Li₄¹¹⁺ as a long rectangle: a lower bound from the local energy, built term by term

An electron moves around these fixed nuclei, with positions (x, y, z) in bohr:
  1: charge 3 at (1, 0.5, 0)
  2: charge 3 at (1, −0.5, 0)
  3: charge 3 at (−1, 0.5, 0)
  4: charge 3 at (−1, −0.5, 0)
E is the ground-state energy. In atomic units, without the constant repulsion between the nuclei, H = −∇²/2 + V, where V is the sum over the nuclei of −(charge)/(distance from the nucleus). Write Δ for ∇².
A variational calculation with many Gaussians gives E ≈ −11.19 (computed). The task is to prove a lower bound without a basis set.

Terms that are alike share a coefficient, and are written as sums:
  Σ is over all the nuclei
  Σ_K is over the pairs (1, 2) and (3, 4), 1.0 apart
  Σ_L is over the pairs (1, 3) and (2, 4), 2.0 apart
  Σ_M is over the pairs (1, 4) and (2, 3), 2.2 apart
Inside a sum, a is the electron's distance from the first nucleus and b from the second. So |∇a| = 1 and Δa = 2/a, and c = ∇a·∇b is the cosine of the angle between the directions to the two nuclei. Also r² = x² + y² + z².

The local energy of φ = exp(−S) is
  W = Hφ/φ = V + ΔS/2 − |∇S|²/2.
For any state ψ, integration by parts gives ⟨ψ|H − W|ψ⟩ = ∫|∇ψ − ψ∇φ/φ|²/2 ≥ 0, so E ≥ inf W (Barta's inequality). Here S must be finite inside the region. It may have cusps, but no kink across a surface, which would add a delta function to W. W is concave in the coefficients of S, so optimizing them is a convex problem with one constraint for each configuration, and only a few constraints are active. Adding a multiple of f to S changes W at the rate Δf/2 − ∇S·∇f. It can raise the best bound by at most its coefficient times the sum of these rates, weighted by the active constraints' Lagrange multipliers. Limits are for ε → 0⁺. Where W diverges, the constraint is that its leading coefficient is not negative, and the rates are those of that coefficient. The rates use the printed coefficients. Multipliers and optimized values are only computed. The multipliers add up to 1, apart from those where W diverges, and negligible ones are left out. “Proved” means that W ≥ the bound was verified for all configurations by interval arithmetic on boxes, with 1/r as a coordinate far away, and with each pole bounded through its coefficient. Proved bounds are rounded down, and the gaps and their percentages come from the bounds and E as printed.

Start with S = α Σ(a), a product of orbitals on all the nuclei. W's poles at the nuclei must not be negative, so α ≥ 3. But far away all the ∇a are parallel, so |∇S|² tends to at least 144, and the best bound is only −72. S needs each cusp only near its own nucleus.

Each new term comes from a scan of simple ones, with additive constants sized from the variational calculation. Every candidate in turn is added, with all the coefficients roughly optimized, and one is picked by how close its bound comes to the computed E, with a penalty for a long formula. The other candidates shown are sampled afterwards, favouring those that gain, but leaving out any that beat it or nearly tie. Pairs of the candidates shown are tried too, though some may be skipped. A pair is kept only if it looks clearly better than those tried that include the term picked and have no tiny coefficient. The search also tries dropping a term that it added earlier, or changing any additive constant in it. These tries are reported only when they are adopted.

Round 1. About 120 candidates are tried for a term βf, including these:
  f = Σ_K(ln(a² + b²)), Δf = Σ_K(12/(a² + b²) − 4a²/(a² + b²)² − 4b²/(a² + b²)² − 8abc/(a² + b²)²).
  f = Σ_K(1/(a² + b²)), Δf = Σ_K(−12/(a² + b²)² + 8a²/(a² + b²)³ + 8b²/(a² + b²)³ + 16abc/(a² + b²)³).
  f = ln(Σ(exp(−1.5a))), for which, with m for the sum, ∇m = Σ((−1.5 exp(−1.5a))∇a), Δm = Σ((2.25 − 3/a) exp(−1.5a)) and Δf = Δm/m − |∇m|²/m².
  f = Σ_K((a − b)²/(a + b)²), Δf = Σ_K(4(a − b)/(a(a + b)²) − 4(a − b)/(b(a + b)²) + 4(1 − c)/(a + b)² − 4(a − b)²/(a(a + b)³) − 4(a − b)²/(b(a + b)³) + 12(1 + c)(a − b)²/(a + b)⁴).
  f = ln(Σ(exp(−4a))), for which, with m for the sum, ∇m = Σ((−4 exp(−4a))∇a), Δm = Σ((16 − 8/a) exp(−4a)) and Δf = Δm/m − |∇m|²/m².
With all the coefficients optimized again:
  f | best β | bound
  Σ_K(ln(a² + b²)) | no gain (meaning under about 1% of what is left to gain)
  Σ_K(1/(a² + b²)) | no gain
  ln(Σ(exp(−1.5a))) | −2.8 | −11.8
  Σ_K((a − b)²/(a + b)²) | −1.1 | −17.6
  ln(Σ(exp(−4a))) | −0.67 | −13.7
Keep ln(Σ(exp(−1.5a))), so that S = α Σ(a) + β ln(Σ(exp(−1.5a))).
With β = −2.8 and α = −0.07, E ≥ −11.79 is proved, which leaves a gap of 0.60 to the computed E.
At the optimum, the active constraint is:
  (1) (0.896, 0.627, 0.191), 0.25 from nucleus 1: multiplier 1

Round 2. About 120 candidates are tried for a term γf, including these:
  f = Σ_K(ab/(1 + a + b)), Δf = Σ_K(2a/(b(1 + a + b)) + 2b/(a(1 + a + b)) + 2c/(1 + a + b) − 2a(2 + c)/(1 + a + b)² − 2b(2 + c)/(1 + a + b)² + 4ab(1 + c)/(1 + a + b)³).
  f = Σ(√(0.5 + a²)), Δf = Σ(3/√(0.5 + a²) − a²/((0.5 + a²)√(0.5 + a²))).
  f = ln(Σ(exp(−6a))), for which, with m for the sum, ∇m = Σ((−6 exp(−6a))∇a), Δm = Σ((36 − 12/a) exp(−6a)) and Δf = Δm/m − |∇m|²/m².
  f = y²/√(0.2 + r²), Δf = −7y²/((0.2 + r²)√(0.2 + r²)) + 3r²y²/((0.2 + r²)²√(0.2 + r²)) + 2/√(0.2 + r²).
  f = Σ_L(1/(a² + b²)), Δf = Σ_L(−12/(a² + b²)² + 8a²/(a² + b²)³ + 8b²/(a² + b²)³ + 16abc/(a² + b²)³).
  f = ln(Σ(exp(−2.5a))), for which, with m for the sum, ∇m = Σ((−2.5 exp(−2.5a))∇a), Δm = Σ((6.25 − 5/a) exp(−2.5a)) and Δf = Δm/m − |∇m|²/m².
  f = Σ_K((a − b)²/(a + b)²).
With all the coefficients optimized again:
  f | rate at (1) | best γ | bound
  Σ_K(ab/(1 + a + b)) | 0.41 | 0.61 | −11.67
  Σ(√(0.5 + a²)) | 0.47 | 0.36 | −11.63
  ln(Σ(exp(−6a))) | −3.6 | −0.047 | −11.61
  y²/√(0.2 + r²) | −1.8 | −0.12 | −11.70
  Σ_L(1/(a² + b²)) | −0.022 | no gain
  ln(Σ(exp(−2.5a))) | −0.66 | −0.50 | −11.47
  Σ_K((a − b)²/(a + b)²) | 0.87 | 0.047 | −11.75
Keep ln(Σ(exp(−2.5a))), so that S = α Σ(a) + β ln(Σ(exp(−1.5a))) + γ ln(Σ(exp(−2.5a))).
With γ = −0.5, β = −1.7 and α = 0.017, E ≥ −11.48 is proved, which leaves a gap of 0.29.
At the optimum, the active constraints are:
  (1) (0.71, 0, 0.3), 0.65 from nuclei 1 and 2: multiplier 0.51
  (2) (1.1, 0.55, 0.21), 0.24 from nucleus 1: multiplier 0.49

Round 3. About 110 candidates are tried for a term δf, including these:
  f = Σ(√(0.5 + a²)).
  f = Σ_M(1/(0.5 + ab)), Δf = Σ_M(−2a/(b(0.5 + ab)²) − 2b/(a(0.5 + ab)²) − 2c/(0.5 + ab)² + 2a²/(0.5 + ab)³ + 2b²/(0.5 + ab)³ + 4abc/(0.5 + ab)³).
  f = y²/√(0.05 + r²), Δf = −7y²/((0.05 + r²)√(0.05 + r²)) + 3r²y²/((0.05 + r²)²√(0.05 + r²)) + 2/√(0.05 + r²).
  f = Σ(ln(1 + a)), Δf = Σ(2/(a(1 + a)) − 1/(1 + a)²).
  f = Σ(a²/(1 + a)), Δf = Σ(6/(1 + a) − 6a/(1 + a)² + 2a²/(1 + a)³).
  f = Σ(√(0.2 + a²)), Δf = Σ(3/√(0.2 + a²) − a²/((0.2 + a²)√(0.2 + a²))).
  f = Σ_L((a − b)⁴), Δf = Σ_L(8(a − b)³/a − 8(a − b)³/b + 24(1 − c)(a − b)²).
With all the coefficients optimized again:
  f | rates at (1), (2) | weighted sum | best δ | bound
  Σ(√(0.5 + a²)) | 3.4, −2.8 | 0.36 | 0.24 | −11.404
  Σ_M(1/(0.5 + ab)) | 0.41, 4.1 | 2.2 | 0.011 | −11.448
  y²/√(0.05 + r²) | 1.2, −0.22 | 0.50 | 0.029 | −11.461
  Σ(ln(1 + a)) | 0.79, −1.3 | −0.23 | −0.47 | −11.368
  Σ(a²/(1 + a)) | 3.16, −2.65 | 0.31 | 0.25 | −11.401
  Σ(√(0.2 + a²)) | 3.4, −2.8 | 0.36 | 0.15 | −11.431
  Σ_L((a − b)⁴) | 48, −34 | 7.8 | 0.00071 | −11.468
Keep Σ(ln(1 + a)), so that S = α Σ(a) + β ln(Σ(exp(−1.5a))) + γ ln(Σ(exp(−2.5a))) + δ Σ(ln(1 + a)).
With δ = −0.47, γ = −0.37, β = −2.16 and α = 0.15, E ≥ −11.374 is proved, which leaves a gap of 0.18.
At the optimum, the active constraints are:
  (1) (1.06, 0.51, 0.31), 0.32 from nucleus 1: multiplier 0.42
  (2) (0.64, 0, 0), 0.62 from nuclei 1 and 2: multiplier 0.41
  (3) (1.157, 0.545, 0), 0.16 from nucleus 1: multiplier 0.15
  (4) (1/ε, 0.2/ε, 0.1/ε), far away: multiplier 0.02

Round 4. About 100 candidates are tried for a term ηf, including these:
  f = Σ(ln(0.1 + a)), Δf = Σ(2/(a(0.1 + a)) − 1/(0.1 + a)²).
  f = y²/(0.2 + r²), Δf = 2/(0.2 + r²) − 14y²/(0.2 + r²)² + 8r²y²/(0.2 + r²)³.
  f = y²/(0.5 + r²)², Δf = 2/(0.5 + r²)² − 28y²/(0.5 + r²)³ + 24r²y²/(0.5 + r²)⁴.
  f = y²/(0.05 + r²), Δf = 2/(0.05 + r²) − 14y²/(0.05 + r²)² + 8r²y²/(0.05 + r²)³.
With all the coefficients optimized again:
  f | rates at (1), (2), (3), (4) | weighted sum | best η | bound
  Σ(ln(0.1 + a)) | −5.0, 2.1, −1.0, 0 | −1.4 | no gain
  y²/(0.2 + r²) | 0.16, 1.6, 0.14, 0 | 0.74 | 0.098 | −11.323
  y²/(0.5 + r²)² | 0.16, 1.2, 0.26, 0 | 0.60 | 0.11 | −11.320
  y²/(0.05 + r²) | 0.22, 2.2, 0.24, 0 | 1.0 | 0.044 | −11.328
Keep y²/(0.5 + r²)², so that S = α Σ(a) + β ln(Σ(exp(−1.5a))) + γ ln(Σ(exp(−2.5a))) + δ Σ(ln(1 + a)) + ηy²/(0.5 + r²)².
With η = 0.1, δ = −0.47, γ = −0.47, β = −1.95 and α = 0.162, E ≥ −11.325 is proved, which leaves a gap of 0.14.
At the optimum, the active constraints are:
  (1) (1.217, 0.538, 0), 0.22 from nucleus 1: multiplier 0.36
  (2) (0.77, 0, 0.32), 0.64 from nuclei 1 and 2: multiplier 0.34
  (3) (0.64, 0.42, 0), 0.37 from nucleus 1: multiplier 0.28
  (4) (1/ε, 0.2/ε, 0.1/ε), far away: multiplier 0.02

Round 5. About 100 candidates are tried for a term ζf, including these:
  f = Σ_K(1/(a + b)), Δf = Σ_K(−2/(a(a + b)²) − 2/(b(a + b)²) + 4(1 + c)/(a + b)³).
  f = Σ_L((a − b)²/(a + b)²), Δf = Σ_L(4(a − b)/(a(a + b)²) − 4(a − b)/(b(a + b)²) + 4(1 − c)/(a + b)² − 4(a − b)²/(a(a + b)³) − 4(a − b)²/(b(a + b)³) + 12(1 + c)(a − b)²/(a + b)⁴).
  f = Σ_L(ln(0.2 + (a − b)²)), Δf = Σ_L(4(a − b)/(a(0.2 + (a − b)²)) − 4(a − b)/(b(0.2 + (a − b)²)) + 4(1 − c)/(0.2 + (a − b)²) + 8(a − b)²(c − 1)/(0.2 + (a − b)²)²).
  f = Σ_M(1/(a + b)), Δf = Σ_M(−2/(a(a + b)²) − 2/(b(a + b)²) + 4(1 + c)/(a + b)³).
  f = Σ_M(ab/(0.1 + a + b)), Δf = Σ_M(2a/(b(0.1 + a + b)) + 2b/(a(0.1 + a + b)) + 2c/(0.1 + a + b) − 2a(2 + c)/(0.1 + a + b)² − 2b(2 + c)/(0.1 + a + b)² + 4ab(1 + c)/(0.1 + a + b)³).
  f = y²/(0.05 + r²)², Δf = 2/(0.05 + r²)² − 28y²/(0.05 + r²)³ + 24r²y²/(0.05 + r²)⁴.
  f = y²/(0.2 + r²)², Δf = 2/(0.2 + r²)² − 28y²/(0.2 + r²)³ + 24r²y²/(0.2 + r²)⁴.
With all the coefficients optimized again:
  f | rates at (1), (2), (3), (4) | weighted sum | best ζ | bound
  Σ_K(1/(a + b)) | 1.5, 0.20, 0.39, 0 | 0.72 | 0.047 | −11.299
  Σ_L((a − b)²/(a + b)²) | −0.30, 1.1, 1.8, 0 | 0.77 | 0.014 | −11.313
  Σ_L(ln(0.2 + (a − b)²)) | −6.9, −0.12, 5.3, 0 | −1.0 | −0.014 | −11.309
  Σ_M(1/(a + b)) | 0.90, −0.30, −0.90, 0 | −0.03 | no gain
  Σ_M(ab/(0.1 + a + b)) | −0.21, −0.057, 0.10, −4.7 | −0.16 | −0.15 | −11.305
  y²/(0.05 + r²)² | 0.68, 1.8, −4.0, 0 | −0.26 | no gain
  y²/(0.2 + r²)² | 0.50, 1.2, −2.6, 0 | −0.14 | −0.041 | −11.316
Keep Σ_K(1/(a + b)), so that S = α Σ(a) + β ln(Σ(exp(−1.5a))) + γ ln(Σ(exp(−2.5a))) + δ Σ(ln(1 + a)) + ηy²/(0.5 + r²)² + ζ Σ_K(1/(a + b)).
With ζ = 0.05, η = 0.13, δ = −0.4, γ = −0.49, β = −1.9 and α = 0.1506, E ≥ −11.303 is proved, which leaves a gap of 0.11.
At the optimum, the active constraints are:
  (1) (1.18, 0.56, 0.39), 0.43 from nucleus 1: multiplier 0.34
  (2) (0.78, 0, 0), 0.55 from nuclei 1 and 2: multiplier 0.28
  (3) (0.62, 0.46, 0), 0.38 from nucleus 1: multiplier 0.21
  (4) (1.33, 0.57, 0), 0.34 from nucleus 1: multiplier 0.15
  (5) (1.07, 0.43, 0), 0.099 from nucleus 1: multiplier 0.02
  (6) (1 + ε, 0.5, 0), on nucleus 1: εW → α − 1.15β − 2.29γ + δ − ζ − 3 (to three digits), multiplier 0.41

Round 6. About 100 candidates are tried for a term κf, including these:
  f = z²/(0.05 + r²), Δf = 2/(0.05 + r²) − 14z²/(0.05 + r²)² + 8r²z²/(0.05 + r²)³.
  f = x²/(0.5 + r²), Δf = 2/(0.5 + r²) − 14x²/(0.5 + r²)² + 8r²x²/(0.5 + r²)³.
  f = Σ_L((a − b)²), Δf = Σ_L(12 − 4a/b − 4b/a − 4c).
  f = Σ_M(ln(0.2 + (a − b)²)), Δf = Σ_M(4(a − b)/(a(0.2 + (a − b)²)) − 4(a − b)/(b(0.2 + (a − b)²)) + 4(1 − c)/(0.2 + (a − b)²) + 8(a − b)²(c − 1)/(0.2 + (a − b)²)²).
  f = Σ_L(ln(a + b)), Δf = Σ_L(2/(a(a + b)) + 2/(b(a + b)) − 2(1 + c)/(a + b)²).
With all the coefficients optimized again:
  f | rates at (1), (2), (3), (4), (5), (6) | weighted sum | best κ | bound
  z²/(0.05 + r²) | −0.47, 1.5, 1.5, 0.47, 0.72, 0 | 0.66 | 0.0057 | −11.296
  x²/(0.5 + r²) | −0.29, −0.87, 1.3, −1.3, −2.3, 0 | −0.31 | −0.027 | −11.293
  Σ_L((a − b)²) | −1.6, 4.7, 17, −14, −44, −4.0 | −0.28 | no gain
  Σ_M(ln(0.2 + (a − b)²)) | −2.1, −2.7, 7.2, −5.1, −15, −0.86 | −1.4 | −0.021 | −11.280
  Σ_L(ln(a + b)) | −2.3, 2.1, 2.1, −2.9, 2.4, 0.50 | 0.065 | 0.035 | −11.297
Keep Σ_M(ln(0.2 + (a − b)²)), so that S = α Σ(a) + β ln(Σ(exp(−1.5a))) + γ ln(Σ(exp(−2.5a))) + δ Σ(ln(1 + a)) + ηy²/(0.5 + r²)² + ζ Σ_K(1/(a + b)) + κ Σ_M(ln(0.2 + (a − b)²)).
With κ = −0.02, ζ = 0.07, η = 0.077, δ = −0.3, γ = −0.52, β = −1.764 and α = 0.141, E ≥ −11.282 is proved, which leaves a gap of 0.092.

In all, S = 0.141 Σ(a) − 1.764 ln(Σ(exp(−1.5a))) − 0.52 ln(Σ(exp(−2.5a))) − 0.3 Σ(ln(1 + a)) + 0.077y²/(0.5 + r²)² + 0.07 Σ_K(1/(a + b)) − 0.02 Σ_M(ln(0.2 + (a − b)²))
gives E ≥ −11.282. The gap is 0.82% of the binding energy, −E.